Relaxation of a shock in a biased exclusion process with up to 4 particles a site

A particle hops from a site with a to a neighbour with b at rate u(a)v(b) times 3/4 to the right and 1/4 to the left, where u(1…4) = 1, 1, 1, 1 and v(0…3) = 1, 1, 1, 1. Detailed balance makes minus the generator similar to a symmetric H = Σhᵢ on the infinite chain. Bound Δ, the infimum of its positive spectrum over finite changes to the empty chain, the full chain and the kink that is empty on the left and full on the right.

All bounds are rounded outwards (lower ones down, upper ones up). The percentage width comes from the printed bounds, as does the percentage after “more than”, which is rounded up.

By occupations, minus the generator has these nonzero blocks on one bond:
01 10 (and 1 more with this spectrum): [[1,−1], [−3,3]]/4, eigenvalues 0, 1
02 11 20 (and 1 more with this spectrum): [[1,−1,0], [−3,4,−1], [0,−3,3]]/4, characteristic polynomial x(16x² − 32x + 13), eigenvalues 0, (4 − √3)/4, (4 + √3)/4
03 12 21 30 (and 1 more with this spectrum): [[1,−1,0,0], [−3,4,−1,0], [0,−3,4,−1], [0,0,−3,3]]/4, characteristic polynomial x(x − 1)(8x² − 16x + 5), eigenvalues 0, (4 − √6)/4, 1, (4 + √6)/4
04 13 22 31 40: [[1,−1,0,0,0], [−3,4,−1,0,0], [0,−3,4,−1,0], [0,0,−3,4,−1], [0,0,0,−3,3]]/4, characteristic polynomial x(256x⁴ − 1024x³ + 1392x² − 736x + 121), eigenvalues 0, 0.299, 0.732, 1.27, 1.70
The largest eigenvalue of any block is at most 9/5. The slowest blocks on two bonds are
002 011 020 101 110 200 (and 1 more with this spectrum): [[1,−1,0,0,0,0], [−3,5,−1,−1,0,0], [0,−3,4,0,−1,0], [0,−3,0,4,−1,0], [0,0,−3,−3,7,−1], [0,0,0,0,−3,3]]/4, characteristic polynomial x(x − 1)(8x² − 16x + 5)(8x² − 24x + 13), eigenvalues 0, (4 − √6)/4, (6 − √10)/4, 1, (4 + √6)/4, …
3 particles (and 1 more with this spectrum): characteristic polynomial x(16x² − 48x + 29)(16x³ − 80x² + 113x − 40)(256x⁴ − 1024x³ + 1392x² − 736x + 121), eigenvalues 0, 0.299, 0.535, 0.732, (6 − √7)/4, …
4 particles (and 1 more with this spectrum): eigenvalues 0, 1/4, 0.440, (4 − √3)/4, (13 − √57)/8, …
5 particles (and 1 more with this spectrum): eigenvalues 0, 0.295, 0.460, 0.601, 0.675, …
6 particles: eigenvalues 0, 0.316, 0.515, 0.573, 0.636, …

Upper bounds. A lone particle or hole has the band w(1 − (√3/2)cos k), with w = 1, so Δ ≤ 0.1340. A kink's sector has exactly one zero mode, so by min–max the second level of any truncation is at least Δ. The configurations …0044…, …001344…, …0010344…, …002244…, …0014344… give [[1,−1,0,0,0], [−3,6,−1,−1,−1], [0,−3,6,0,0], [0,−3,0,6,0], [0,−3,0,0,6]]/4, whose lowest level is about 0.0693 and whose second is at most 0.884. A droplet, a few particles in the empty chain or holes in the full one, has no zero mode, so its first level counts. It is taken up to translation, at k = 0. Keeping more and more configurations, and leaving out sectors that repeat a last bound:
sector of | configurations kept | Δ ≤ | seconds, including any abandoned larger truncations
…0044… | 5, 23, 226 | 0.884, 0.388, 0.192 | 0.7
…00144… | 7, 29, 272 | 0.849, 0.435, 0.229 | 0.6
…00244… | 8, 32, 290 | 0.807, 0.435, 0.240 | 0.6
…00200… | 3, 5, 9, 15, 31 | 0.364, 0.286, 0.257, 0.251, 0.251 | 0.04
…00300… | 6, 15, 45, 120, 496 | 0.469, 0.378, 0.344, 0.339, 0.339 | 0.9
…00400… | 7, 22, 95, 372 | 0.574, 0.462, 0.410, 0.401 | 1
…004100… | 12, 45, 238 | 0.760, 0.523, 0.464 | 1
…440344… | 12, 45, 238 | 0.657, 0.519, 0.464 | 1

Lower bounds. Let εₘ be the least nonzero level of m consecutive terms with open ends. Terms more than 1 apart commute, so their products are ≥ 0, and ‖h‖ ≤ 9/5. Squaring the block and adding its translates, as Knabe did, then gives Δ ≥ (mεₘ − 9/5)/(m − 1), which no length below makes positive. More flexibly, a semidefinite program makes Σᵢⱼhᵢhⱼ/(m − |i − j|) − γΣhᵢ/m + Y⊗1 − 1⊗Y ≥ 0 on the block, where Y acts on the excited states of m − 1 terms, within each class of strings that they connect. Over all translates Y cancels and only distant products are missing, so H² ≥ γH and Δ ≥ γ.
m | largest matrix | εₘ ≥ | particles in it | unknowns in Y | γ | seconds
2 | 19 | 1/4 | 4 | 30 | 0.107 | 0.1
3 | 85 | 0.2138 | 8 | 813 | 0.1271 | 1
4 | 381 | 0.1939 | 8 | – | not run | 0.5

What mattered at m = 3. Each version of that inequality is limited by a worst block state (uncertified), whose products at distance 0, 1, … add up to about the best γ, in units of its energy. With Y = 0 it has 28.4, 43.2, 28.4% of its energy on successive terms (averaged over degenerate states), whereas Y forces equal shares.
version | % of its energy in the leading parts of h, by particles n on the bond | products by distance | γ
Y = 0 | n = 4: 36, n = 1: 19, n = 7: 19, n = 2: 8, the rest: 18 | 0.6853, −0.6513, 0.0001 | 0.0341
no products beyond distance 1 | n = 1: 29, n = 7: 29, n = 4: 27, n = 2: 4, the rest: 11 | 0.788, −0.673 | 0.114
full | n = 1: 33, n = 7: 33, n = 4: 19, n = 2: 4, the rest: 11 | 0.823, −0.699, 0.004 | 0.1271

So 0.1271 ≤ Δ ≤ 0.1340, a width of 5.1% of the upper bound. No kink or droplet has a positive level more than 5.2% below the lower of the lone particle's and hole's bands.